The best shape of cluster for the Hubbard model on the square lattice with flux π at n = 2/3

Spin-½ electrons move on an infinite two-dimensional lattice with sites A and B in each cell. Each cell's bonds, with the far end's cell offset in brackets, are of two types:
  α: A–B, B–A(1,0), with t = 1
  β: A–A(0,1), with t = 1; B–B(0,1), with t = −1
Each site has four bonds.

  H = −Σ_bonds t T_ij + Σ_sites U d_i,

with T_ij = Σ_σ (c†_iσ c_jσ + h.c.), n_i = n_i↑ + n_i↓ and d_i = n_i↑ n_i↓. Here U = 6. There are n = 2/3 electrons per site, or 4/3 per cell, and e is the ground-state energy per site.

Which of these clusters of six sites gives the highest lower bound on e? Sites are named by position, so B10 is site B of cell (1,0).
  (a) A00 B00 A01 A10 B10 A20
  (b) A00 B00 B01 A10 B10 A20
  (c) A00 B00 A01 A02 A03 B03
  (d) A00 B00 B01 B02 A11 B11
  (e) A01 B01 A10 A11 B11 A12
  (f) A00 B00 A01 B01 A02 A03
  (g) A00 B00 A01 B01 B02 A11
  (h) A00 B00 A01 B01 A02 B02
  (i) A00 B00 A01 B01 A10 A11

Bounds are rounded outwards (lower ones down, upper ones up). Gaps come from the printed numbers.

Averaging a ground state over the lattice's symmetries keeps its energy and gives equivalent terms equal means. All sites are equivalent. Symmetries may change signs of c, so within a type a hopping on a bond of opposite t counts with a minus sign. So if a cluster operator h has the same total coefficient, for each type of term, as one cell of H − μ Σ n_i, then 2e − (4/3)μ = ⟨h⟩, which is at least the lowest level λ of h over all sectors of particle number and Sᶻ. Each bound has its own best μ, and a cluster's means refer to a mixture of the lowest states of h with the right density. A cell has two α bonds and two β bonds, so with the sites numbered as listed, equal weights are:
cluster | bonds | shape | weight of a bond (α, β) | of a site
(a) | α 12 24 45 56, β 13 | path | 1/2, 2 | 1/3
(b) | α 12 24 45 56, β 23 | tree | 1/2, 2 | 1/3
(c) | α 12 56, β 13 34 45 | path | 1, 2/3 | 1/3
(d) | α 12 35 56, β 23 34 | tree | 2/3, 1 | 1/3
(e) | α 12 24 45, β 34 46 | tree | 2/3, 1 | 1/3
(f) | α 12 34, β 13 24 35 56 | 4-ring, two dangling sites | 1, 1/2 | 1/3
(g) | α 12 34 46, β 13 24 45 | 4-ring, two dangling sites | 2/3, 2/3 | 1/3
(h) | α 12 34 56, β 13 24 35 46 | two 4-rings | 2/3, 1/2 | 1/3
(i) | α 12 25 34 46, β 13 24 56 | two 4-rings | 1/2, 2/3 | 1/3

Upper bounds come from trial states. Uncorrelated sites, filled at random so as to minimize just the on-site terms, have energy 0. A Hartree–Fock state in a tripled cell (local spins up to 0.30, a net spin of 0.10 per site, densities that differ by up to 0.19 on equivalent sites) gives e ≤ −0.9186. Separate strips holding 7/8 of the bonds, in matrix-product states of bond dimension 120, give e ≤ −0.9821. A gap is the distance from a lower bound to −0.9821, relative to the energy 0.9821 gained over the uncorrelated sites.

Each bound is at its best μ. N lists the particle numbers in one optimal mixture, with uncertified probabilities.
cluster | equal weights | optimized weights | gap | N | seconds
(a) | −2.2899 | −1.9407 | 98% | 3 (0.053), 4 (0.893), 5 (0.054) | 0.6
(b) | −2.2131 | −1.8135 | 85% | 3 (0.08), 4 (0.85), 5 (0.07) | 0.7
(c) | −1.9829 | −1.9366 | 97% | 4 | 0.2
(d) | −1.8287 | −1.6666 | 70% | 4 | 0.4
(e) | −1.7371 | −1.4844 | 51% | 4 | 0.4
(f) | −1.7305 | −1.5254 | 55% | 3 (0.02), 4 (0.96), 5 (0.02) | 0.5
(g) | −1.6933 | −1.4761 | 50% | 4 | 0.4
(h) | −1.4888 | −1.4462 | 47% | 4 | 0.3
(i) | −1.4888 | −1.4462 | 47% | 4 | 0.3

Clusters (h) and (i) tie for best either way. Reweighting helps (b) most, by 0.3996.

The weights of (a), at μ = −0.8, round to
  h = −1.02 T_12 − 0.78 T_24 − 0.19 T_45 − 0.01 T_56 − 2 T_13 + 5.34 d_1 + 2.31 d_2 + 2.94 d_3 + 1.12 d_4 + 0.31 d_5 − 0.02 d_6 + 0.67 n_1 + 0.17 n_2 + 0.57 n_3 + 0.15 n_4 + 0.03 n_5 + 0.01 n_6.
With 0, 1, 2, … electrons the lowest levels are about 0.00, −1.73, −2.69, −2.817, −2.815, −2.819, −2.800, −2.41, −1.90, 0.01, 2.76, 7.91, 15.20. The proved minimum gives e ≥ [−2.8193 − 0.8 × 4/3]/2 ≥ −1.9430. A separate certificate, not shown, has less rounded coefficients, and its own minimum over all particle numbers gives −1.9407.

For (h), at μ = −0.6, h is the sum over rows of the coefficient times the average of the operators.
operators | equal share | mean at equal shares (uncertified) | optimized coefficient, rounded
T_ij on α bonds, total −2:
  T_12, T_56 | 2/3 | 0.69 | −1.13
  T_34 | 1/3 | 1.26 | −0.87
T_ij on β bonds, total −2:
  T_13, T_35 | 1/2 | 0.85 | −1
  −T_24, −T_46 | 1/2 | 0.85 | −1
d_i, total 12:
  d_1, d_5 | 1/3 | 0.01 | 2.66
  d_2, d_6 | 1/3 | 0.01 | 2.66
  d_3 | 1/6 | 0.10 | 3.34
  d_4 | 1/6 | 0.10 | 3.34
n_i, total 1.2:
  n_1, n_5 | 1/3 | 0.58 | 0.35
  n_2, n_6 | 1/3 | 0.58 | 0.35
  n_3 | 1/6 | 0.83 | 0.25
  n_4 | 1/6 | 0.83 | 0.25
The levels are about 0.00, −0.92, −1.59, −2.02, −2.092, −2.01, −1.75, −0.18, 1.60, 3.80, 6.12, 9.80, 14.40. The proved minimum gives e ≥ [−2.0924 − 0.6 × 4/3]/2 = −1.4462. Equal weights let ⟨T_34⟩ exceed ⟨T_12⟩ by 0.57, and the optimum brings both to about 0.90.

The gap 0.4641 of (h) splits among the terms of H by the difference of their uncertified means (each T as on the first bond of its type):
term | coefficient per site | mean in the bound | in the best trial state | part of the gap
T_ij on α bonds | −1 | 0.899 | 0.550 | 0.349
T_ij on β bonds | −1 | 0.768 | 0.611 | 0.157
d_i | 6 | 0.037 | 0.030 | −0.042

Two shapes can share H, each adding its own λ. Pairing (h) with (i) gives −1.4414, and pairing it with (a), (b), (c), (d), (e), (f) or (g) gains nothing at this precision.

Result: −1.4414 ≤ e ≤ −0.9821, a gap of 47%. The lower bound comes from pairing (h) with (i), by a separate certificate that is not shown. The best mean-field energy found, −0.9186, is too high by 0.0635 to 0.5228.

With U set to zero, the optimized bounds become (a) −2.4072, (b) −2.2762, (c) −2.4072, (d) −2.1082, (e) −1.8857, (f) −1.8857, (g) −1.8857, (h) −1.8341 and (i) −1.8341, so the lead is unchanged.